Rydberg blockade on a 34-site patch of the square lattice, at detuning Δ = 1

34 atoms sit on a square grid of spacing 1 (dots are empty):
  .  .  .  .  .  1  2  .
  .  .  3  4  5  6  7  8
  .  9 10 11 12 13 14 15
  . 16 17 18 19 20 21  .
  . 22 23 24 25 26 27  .
 28 29 30 31 32 33 34  .
A radius of 2.1 blockades 142 pairs. No such pair may be doubly excited. In units of half the Rabi frequency, H = −Σ σˣᵢ − Δk on the allowed configurations, where k counts excited atoms and Δ = 1. Bound the lowest energy E₀.

Bounds, including those on Hψ/ψ, ⟨k⟩ and the cliques' levels, are rounded outwards (lower ones down, upper ones up). Widths come from the printed bounds.

Keeping the blockade only inside the cliques {1,2,6,7}, {3,4}, {5,11,12,13,19}, {8,15}, {9,10,16,17}, {14,20,21,27}, {18,23,24,25,31}, {22,28,29,30}, {26,32,33,34} enlarges the space, which can only lower the energy. Each clique is then a superatom whose drive grows as √size, with lowest level −(1 + √(1 + 4×5))/2 > −2.792, −(1 + √(1 + 4×4))/2 > −2.562 and −(1 + √(1 + 4×2))/2 = −2, so E₀ ≥ −2×2.792 − 5×2.562 − 2×2 = −22.394.

Off-diagonal elements are ≤ 0, so E₀ ≥ min Hψ/ψ for any ψ > 0 (Barta). The N(k) configurations with k excitations leave at most F(k) atoms free to be excited. Take ψ = 0.66ᵏ. Then Hψ/ψ (last column) is lowest for an excited set that leaves the most free:
k | N | such a set | its free atoms | F | −k/0.66 − k − 0.66F ≥
0 | 1 | {} | {1…34} | 34 | −22.44
1 | 34 | {28} | {1…21,23…27,31,32,33,34} | 30 | −22.32
2 | 419 | {1,8} | {3,4,9,10,11,12,16…34} | 25 | −21.54
3 | 2385 | {1,8,28} | {3,4,9,10,11,12,16…21,23…27,31,32,33,34} | 21 | −21.41
4 | 6656 | {2,15,28,34} | {3,4,5,9,10,11,12,16…20,23,24,25,31} | 16 | −20.63
5 | 9015 | {1,3,8,16,28} | {12,19,20,21,24,25,26,27,31,32,33,34} | 12 | −20.5
6 | 5671 | {1,3,8,12,16,28} | {21,24,26,27,31,32,33,34} | 8 | −20.38
7 | 1510 | {1,3,8,12,16,21,28} | {24,31,32,33} | 4 | −20.25
8 | 138 | {1,3,8,12,16,21,24,28} | {33} | 1 | −20.79
9 | 1 | {1,3,8,12,16,21,24,28,33} | {} | 0 | −22.64
So this ψ gives E₀ ≥ −22.64. From above, ψ = 0.6ᵏ weights the rows by N×0.36ᵏ ≈ 1, 12.2, 54.3, 111, 112, 54.5, 12.3, 1.18, 0.0389, 0.000102. The unrounded weights give ⟨k⟩ ≥ 3.504, so E₀ ≤ −(1 + 2/0.6)⟨k⟩ ≤ −15.18.

Now let ψ be any function of k. Barta gives E₀ ≥ −20.61 if every ratio r(k) = ψ(k+1)/ψ(k) has F(k)r(k) ≤ 20.61 − k − k/r(k−1). Rounding each down:
  r(0) = 20.61/34 → 0.6061
  r(1) = (20.61 − 1 − 1/0.6061)/30 → 0.5986
  r(2) = (20.61 − 2 − 2/0.5986)/25 → 0.6107
  r(3) = (20.61 − 3 − 3/0.6107)/21 → 0.6046
  r(4) = (20.61 − 4 − 4/0.6046)/16 → 0.6246
  r(5) = (20.61 − 5 − 5/0.6246)/12 → 0.6337
  r(6) = (20.61 − 6 − 6/0.6337)/8 → 0.6427
  r(7) = (20.61 − 7 − 7/0.6427)/4 → 0.6796
  r(8) = (20.61 − 8 − 8/0.6796)/1 → 0.8383
and finally 20.61 − 9 − 9/0.8383 ≈ 0.87 ≥ 0. This is a tridiagonal eigenproblem with squared off-diagonals (k+1)F(k) = 34, 60, 75, 84, 80, 72, 56, 32, 9. Rayleigh's upper bound replaces F(k) by its mean (k+1)N(k+1)/N(k), giving 34, 2²×419/34 ≈ 49.3, 3²×2385/419 ≈ 51.2, 4²×6656/2385 ≈ 44.7, 5²×9015/6656 ≈ 33.9, 6²×5671/9015 ≈ 22.6, 7²×1510/5671 ≈ 13.0, 8²×138/1510 ≈ 5.85, 9²×1/138 ≈ 0.587.

Barta's and Rayleigh's bounds, each optimized separately, with parameters counted after symmetry and widths relative to the 7.193 that driving provably gains below −9:
  ψ(k), from the two tridiagonal eigenvalues (9 parameters): [−20.6081, −15.2889], 74%
  a factor per excited atom (34 parameters, 1 s): [−20.5113, −16.0233], 62%
  × a function of k (42 parameters, 2 s): [−18.7336, −16.0556], 37%
  × a factor per free atom (75 parameters, 8 s): [−16.9796, −16.1707], 11%
  eigenvector (all 25,830 configurations, 0.1 s): [−16.1931, −16.1930]

Elsewhere ψ(k) gives [−6.97, −6.10] at Δ = −4, [−16.21, −12.25] at Δ = 0, [−26.02, −19.74] at Δ = 2 and [−180.46, −180.02] at Δ = 20. For large Δ the ends approach −9Δ − 9/Δ and −9Δ − 0.587/Δ.